Certified bond orders and spin densities of an acyclic C₁₂H₁₄ non-Kekulé diradical in the Pariser–Parr–Pople model

The molecule is C₁₂H₁₄, with the SMILES [CH2]C=CC(=CC=C)C(C=C)=C[CH2]. Its 12 carbons, numbered in that order, have one π orbital each, and the 11 bonds are 1–2–…–7, 8–9–10, 11–12, 4–8 and 8–11. The Hamiltonian is H = −t Σ hᵢⱼ + U Σ nᵢ↑nᵢ↓ + Σ Vᵢⱼ(nᵢ − 1)(nⱼ − 1), where hᵢⱼ = Σσ (c†ᵢσ cⱼσ + h.c.) hops along a bond. Here t = 2.4 eV and U = 11.26 eV. The geometry is idealized as flat, with bonds of 1.4 Å and 120° angles; 1–2–3–4, 2–3–4–8, 8–4–5–6, 3–4–8–9, 4–5–6–7, 4–8–9–10 and 4–8–11–12 are trans. The last sum has each pair of atoms once. At r Å apart, Vᵢⱼ is Ohno's form U/√(1 + (Ur/14.4)²) rounded to 0.01 eV, which at the shortest distances gives 7.59 eV at 1.40 Å, 5.25 eV at 2.425 Å and 4.68 eV at 2.80 Å.

Consider the lowest state of this finite lattice model with 12 π electrons and total spin S = Sᶻ = 1, or the equal mixture if there are several. We bound its expectation values of 12 local operators X, such as h₉,₁₀, Sᶻ₃, n₁↑n₁↓ and S₉·S₁₀. A bond's order is ⟨hᵢⱼ⟩/2.

Bounds are rounded outwards (lower ones down, upper ones up, after a tiny safety margin that can shift even round values). Ratios and percentages come from the printed numbers.

The Hückel levels are ±5.266, ±3.817, ±3.394, ±2.400, ±1.945 and 0 (twice) eV, so 12 free electrons leave an open shell, with two in the two orbitals at 0 eV. A Lanczos vector of spin 1 over 627,264 determinants shows that the lowest triplet has ⟨H⟩ ≤ −23.7521 eV, against −22.3525 eV for the best determinant found, a correlation energy of 1.3996 eV. So that triplet's ⟨X⟩ lies between the least and greatest values over all moments that obey its ceiling on ⟨H⟩, make ⟨A†B⟩ a positive semidefinite matrix, and have ⟨A†Z⟩ = 0 for Z = Σnᵢ − 12 and the total Sᶻ − 1 and S⁺. They are also invariant under particle–hole conjugation and the symmetry (1↔7, 2↔6, 3↔5, 9↔11, 10↔12). A and B run over 1, cᵢσ, nᵢ, nᵢ↑nᵢ↓, cᵢ↑cᵢ↓ and the spins Sᵢ and the families below, together with adjoints, spin-rotated images and i ↔ j.

level | added | moments | ⟨H⟩ ≥ | room under the ceiling | room/correlation energy | seconds for all X
1 | nᵢ↓cᵢ↑ on the 12 atoms | 400 | −27.6492 | 3.8971 | 278% | 3.2
2 | c†ᵢσ cⱼσ′ and cᵢσ cⱼσ′ on the 11 bonds | 910 | −24.6049 | 0.8528 | 61% | 18
3 | Sᶻᵢcⱼ↑ + S⁻ᵢcⱼ↓ on the 11 bonds; nᵢcⱼ↑ on the 11 bonds | 1709 | −24.2165 | 0.4644 | 33% | 90
4 | stationarity conditions, ⟨[H, A†B]⟩ = 0, true of any eigenstate, for A and B of the form cᵢ↑ or nᵢ↓cᵢ↑ | 1832 | −24.2162 | 0.4641 | 33% | 120

Each end of each interval on ⟨X⟩ has its own verified certificate.

X | free electrons | level 1 | level 2 | level 3 | level 4 | symmetry-averaged trial state
h₁₂ | 1.584 | [0.02, 2.01] | [0.78, 1.88] | [0.992, 1.808] | [1.095, 1.704] | 1.525
h₂₃ | 1.153 | [−0.14, 1.95] | [0.50, 1.61] | [0.630, 1.490] | [0.742, 1.420] | 1.031
h₃₄ | 1.130 | [−0.14, 1.42] | [0.58, 1.37] | [0.708, 1.309] | [0.738, 1.287] | 1.078
h₄₈ | 0.938 | [−0.81, 1.97] | [0.18, 1.61] | [0.336, 1.451] | [0.378, 1.414] | 0.881
h₉,₁₀ | 1.661 | [0.18, 2.01] | [0.94, 1.89] | [1.160, 1.841] | [1.195, 1.791] | 1.592
h₉,₁₀ − h₄₈ | 0.723 | [−1.01, 2.48] | [−0.19, 1.41] | [0.091, 1.247] | [0.115, 1.163] | 0.711
Sᶻ₃ | 0.156 | [−0.29, 0.47] | [−0.08, 0.37] | [0.001, 0.340] | [0.043, 0.300] | 0.219
Sᶻ₄ | 0.000 | [−0.31, 0.48] | [−0.24, 0.25] | [−0.203, 0.168] | [−0.162, 0.117] | −0.091
n₁↑n₁↓ | 0.226 | [0.00, 0.42] | [0.04, 0.25] | [0.063, 0.213] | [0.071, 0.193] | 0.137
n₄↑n₄↓ | 0.250 | [0.00, 0.49] | [0.07, 0.37] | [0.110, 0.316] | [0.111, 0.315] | 0.200
S₄·S₈ | −0.083 | [−0.71, 0.71] | [−0.47, 0.17] | [−0.366, 0.058] | [−0.357, 0.056] | −0.133
S₉·S₁₀ | −0.259 | [−0.71, 0.71] | [−0.56, −0.13] | [−0.510, −0.216] | [−0.503, −0.220] | −0.383

Level 3 proves that bond 9–10 has a higher order than 4–8 and that the interaction lowers ⟨n₁↑n₁↓⟩. No level proves that the interaction lowers ⟨S₉·S₁₀⟩ or that the spin density on atom 4 is negative, as in the trial state. Subtracting level 4's intervals of h₉,₁₀ and h₄₈ would give [−0.219, 1.413], 1.56 times as wide as bounding the difference itself. Stationarity narrows the intervals by 1% for n₄↑n₄↓ up to 25% for h₁₂.

A worse trial state raises the ceiling. At level 3 the interval for h₄₈ then grows like this:

ceiling raised by | room | interval | width/√room
0 | 0.4644 | [0.336, 1.451] | 1.6
0.5 | 0.9644 | [0.071, 1.637] | 1.6
1 | 1.4644 | [−0.131, 1.755] | 1.6
7 | 7.4644 | [−1.456, 2.001] | 1.3

From the first row to the third, the width goes as the room to the power 0.46, near the ½ expected if the least energy at fixed ⟨X⟩ is quadratic in ⟨X⟩.